Ground-state energy in 16 dimensions of matter with the softened repulsion 1/(r² + 1)¹⁰

Identical classical particles lie in 16 dimensions at mean density 1, with the pair energy v(r) = 1/(r² + 1)¹⁰. Bound e₀, the infimum of the energy per particle e over all periodic configurations, with any cell and any number of particles in it.

Bounds are rounded outwards (lower ones down, upper ones up). Gaps come from the printed bounds.

The potential is a mixture of Gaussians, v = ∫ exp(−τr²) dμ with dμ = τ⁹ exp(−τ) dτ/Γ(10). Each is positive and has a positive transform, so it contributes at least the larger of 0 and [(π/τ)⁸ − 1]/2. So split v at τ = π into the narrow part s and the wide part w, with ŵ(k) = ∫₀^π (π/τ)⁸ exp(−π²k²/τ) dμ. Poisson summation gives
e = b + ½ Σ n s(r) + ½ Σ m ŵ(k),
where n is the mean number of partners at distance r, m ≥ 0 is the Bragg intensity at |k| > 0 (1 for each reciprocal vector of a lattice), and transforms use exp(−2πik·x). Both sums are nonnegative, as in Onsager's argument, so e₀ ≥ b = [ŵ(0) − w(0)]/2 ≈ (0.0214681 − 0.001543)/2, which rounds down to 0.0099625.

Crystals, with both sums taken over all shells and their tails bounded:
crystal | first two r (n) | ½ Σ n s | first two k (m) | ½ Σ m ŵ | e, at most
Barnes–Wall | 1.682 (4320), 2.06 (61440) | 0.000838 | 1.682 (4320), 2.06 (61440) | 0.000415 | 0.011216
D₁₆⁺ | 1.414 (480), 2 (61920) | 0.002322 | 1.414 (480), 2 (61920) | 0.000871 | 0.013156
D₁₆ | 1.354 (480), 1.915 (29152) | 0.0045592 | 1.044 (32), 1.477 (480) | 0.0020934 | 0.016616
D₁₆* | 1.044 (32), 1.477 (480) | 0.010011 | 1.354 (480), 1.915 (29152) | 0.001559 | 0.021533
ℤ¹⁶ | 1 (32), 1.414 (480) | 0.016655 | 1 (32), 1.414 (480) | 0.003276 | 0.029894

The sums can't both be small. For any radial Schwartz function g, Σ n g(r) − Σ m ĝ(k) = ĝ(0) − g(0), so g ≤ s and ĝ ≥ −ŵ give Cohn and Kumar's bound e₀ ≥ b + [ĝ(0) − g(0)]/2. One shell, the same in r and k, satisfies this identity for every cubic in x = πr² times e⁻ˣ if x² − 15x + 45 = 0 and n = m = eˣ/((1/4)x − 1). The larger root is x = 10.85, so r = 1.8588 and n = 30199. A cubic can thus gain at most (30199/2)(3.559×10⁻⁸ + 1.971×10⁻⁸), which rounds up to 0.000836. With x = πr² and y = πk², the transform takes x, x², x³ times e⁻ˣ to 8 − y, 72 − 18y + y², 720 − 270y + 30y² − y³ times e⁻ʸ. So
g = (−0.000284 + (4.89×10⁻⁵)x + (6.43×10⁻⁵)x² − (4.7×10⁻⁶)x³) e⁻ˣ has
ĝ = (0.0013528 + (6.27×10⁻⁵)y − (7.67×10⁻⁵)y² + (4.7×10⁻⁶)y³) e⁻ʸ.
Interval arithmetic proves both inequalities for this pair, which gains 0.0008184: e₀ ≥ 0.01078.

Optimized polynomials, verified in the same way. Gaps are relative to the correlation energy, 0.001858, by which the upper bound undercuts the 0.013074 of uncorrelated particles. The shells (uncertified) are the first with a weight over 0.001 in the relaxed optimum, the cheapest n, m ≥ 0 that obey Poisson's formula to that degree. No configuration need have them.
degree | r (n) | k (m) | lower bound | gap | seconds
3 | 1.859 (3.02×10⁴) | 1.859 (3.02×10⁴) | 0.010797 | 23% | 0.07
7 | 1.778 (1.29×10⁴), 2.38 (1.06×10⁶) | 1.778 (1.29×10⁴), 2.38 (1.06×10⁶) | 0.010995 | 12% | 0.1
11 | 1.753 (9825), 2.288 (4.75×10⁵) | 1.753 (9825), 2.288 (4.75×10⁵) | 0.011055 | 8.7% | 0.1
19 | 1.741 (8620), 2.243 (3.16×10⁵) | 1.741 (8620), 2.243 (3.16×10⁵) | 0.011082 | 7.2% | 0.2
31 | 1.74 (8439), 2.235 (292911) | 1.739 (8439), 2.235 (292911) | 0.011084 | 7.1% | 0.3
So 0.011084 ≤ e₀ ≤ 0.011216.

On the Barnes–Wall crystal, the slack n (s − g)/2 or m (ŵ + ĝ)/2 of the last g is shared as 18.4% at r = 1.682, 27.1% at r = 2.06, 7.2% at r = 2.378, 13.3% at k = 1.682, 23.9% at k = 2.06, 6.7% at k = 2.378 and 3.4% farther out.